Error bounds on the electron repulsion of the triplet As⁻ ion

As⁻ is a free ion. Ĥ is the Coulomb Hamiltonian of 6 electrons (28 more are frozen) in 9 orbitals: 4s² 4p⁴ of Hartree–Fock (ROHF) in aug-cc-pVDZ, and the 5 virtual combinations with the largest summed exchange integrals with them. Its rounded integrals define a finite-basis problem, not the continuum one. Energies are in mEh, with totals counted from E(ROHF) = −2234.154 Eh. The spin-averaged Fock levels are 4s −442, 4p −42/78 and 4d 909/911/912. Percentages are uncertified weights of vectors in excitations i → a of the ROHF determinant (only the largest are listed).

ψ is the lowest of 429 ³B₁g states (in D₂h), and A is the electron repulsion, Σ1/r_ij over pairs of the 6 active electrons (in Eh). Operators are projected on these states. Enclose ⟨A⟩ in ψ from the means E, a and standard deviations σ, Δ of Ĥ, A in trial states φ: configuration interaction truncated by excitation rank. A sharp floor under the second level may be used. Bounds are rounded outwards. Widths are taken from the printed bounds; other table entries, intermediate steps and diagnostics use unrounded values.

As an exception, ratios quoted in the text come from the printed numbers. Bounds on sin θ are rounded up, and the worst-case cos θ down.

On the ³B₁g states, verified factorizations give A₋ = 4.53 ≤ A ≤ A₊ = 6.14. The determinant's Δ² = 0.273² is 51% 4p² → 4d², 39% 4s → 4d and 11% 4s² → 4d², and its σ² = 272² is 51% 4p² → 4d², 38% 4s → 4d and 11% 4s² → 4d². The second ³B₁g level (89% 4s → 4d), rounded down, is β = 843. A verified Cholesky factorization of Ĥ − β plus a rank-one term proves that only ψ lies below it (this step needs the whole matrix, and is not timed below).

Write ψ = φ cos θ + χ sin θ, with χ ⊥ φ. Any admixture of levels above β adds to the spread of φ's energy, so (Temple, Eckart) tan θ ≤ σ/(β − E), which for CIS is 243.5/(843 + 11.1): at worst, sin θ = 0.275 and cos θ = 0.9614. If B ⪰ 0 has mean b in φ, Cauchy–Schwarz gives ⟨B⟩ ≥ ⟨ψ|B|φ⟩²/b ≥ (b cos θ − Δ sin θ)²/b for a positive bracket (Weinhold). Here a = 4.796 and Δ = 0.2645. For B = A − 4.53 the bracket is 0.266×0.9614 − 0.2645×0.275 = 0.183, so ⟨A⟩ ≥ 4.53 + 0.183²/0.266 ≈ 4.65. For B = 6.14 − A the bracket is 1.344×0.9614 − 0.2645×0.275 = 1.219, so ⟨A⟩ ≤ 6.14 − 1.219²/1.344 ≈ 5.04.

The same steps for each trial state, with the milliseconds taken to find it, give:
φ | dimension | ms | E | σ | a | Δ | sin θ ≤ | lower | upper
ROHF | 1 | <0.1 | 0.0 | 272 | 4.818 | 0.273 | 0.308 | 4.65 | 5.10
CIS | 7 | 0.3 | −11.1 | 244 | 4.796 | 0.264 | 0.275 | 4.65 | 5.04
CISD | 52 | 0.6 | −49.5 | 57.5 | 4.735 | 0.195 | 0.0643 | 4.710 | 4.766
CISDT | 207 | 2 | −50.5 | 29.9 | 4.732 | 0.195 | 0.0335 | 4.719 | 4.747
CISDTQ | 369 | 7 | −50.8 | 3.77 | 4.7313 | 0.195 | 0.00422 | 4.7296 | 4.7330
CISDTQ5 | 417 | 9 | −50.8 | 0.961 | 4.73131 | 0.195 | 0.00108 | 4.73089 | 4.73173

The ROHF value, 4.8179204, is first excluded by CISD, and CISDTQ5 proves that correlation in this space lowers ⟨A⟩ by 0.08619 to 0.08704 Eh. The width at CISDTQ5 is 0.97% of 0.0866, the distance from ROHF's 4.8179 to the uncertified true 4.7313.

Diagonalization (uncertified) gives E₀ = −50.82 and ⟨A⟩ = 4.731308, and locates the slack. For some of the trial states, the table compares the bound on sin θ that an exact E₀ would allow with the true value, and then shows what the error χ is made of and how much it changes ⟨A⟩:
φ | E − E₀ | Eckart's √((E − E₀)/(β − E₀)) | true sin θ | χ | unsigned cosine of χ and (A − a)φ | linear term, sin 2θ ⟨χ, Aφ⟩ | ⟨A⟩ − a
CIS | 40 | 0.22 | 0.17 | 98% doubles | 0.86 | −0.075 | −0.065
CISD | 1.3 | 0.038 | 0.023 | 74% triples | 0.47 | −0.0042 | −0.0039
CISDT | 0.31 | 0.019 | 0.011 | 97% quadruples | 0.24 | −0.0010 | −0.00094
CISDTQ | 0.0037 | 0.0021 | 0.0010 | 95% 5-fold excitations | 0.044 | −1.7×10⁻⁵ | −1.6×10⁻⁵
CISDTQ5 | 0.00020 | 0.00047 | 0.00020 | 99.5% 6-fold excitations | 0.012 | −9.2×10⁻⁷ | −8.9×10⁻⁷

At CISD, the bound on sin θ is 2.8 times the truth: it allows for an error only 894 above E₀, while the root-mean-square excitation is 2520.

With CISDTQ5's sin θ ≤ 0.00108, other observables are bounded too:
observable | range | ROHF | a | Δ | lower | upper
occupation of 4d, the number of electrons in that shell | [0, 6] | 0 | 0.0521 | 0.288 | 0.0514 | 0.0528
number of promoted electrons, the total occupation of the orbitals that ROHF leaves empty | [0, 6] | 0 | 0.0521 | 0.288 | 0.0514 | 0.0528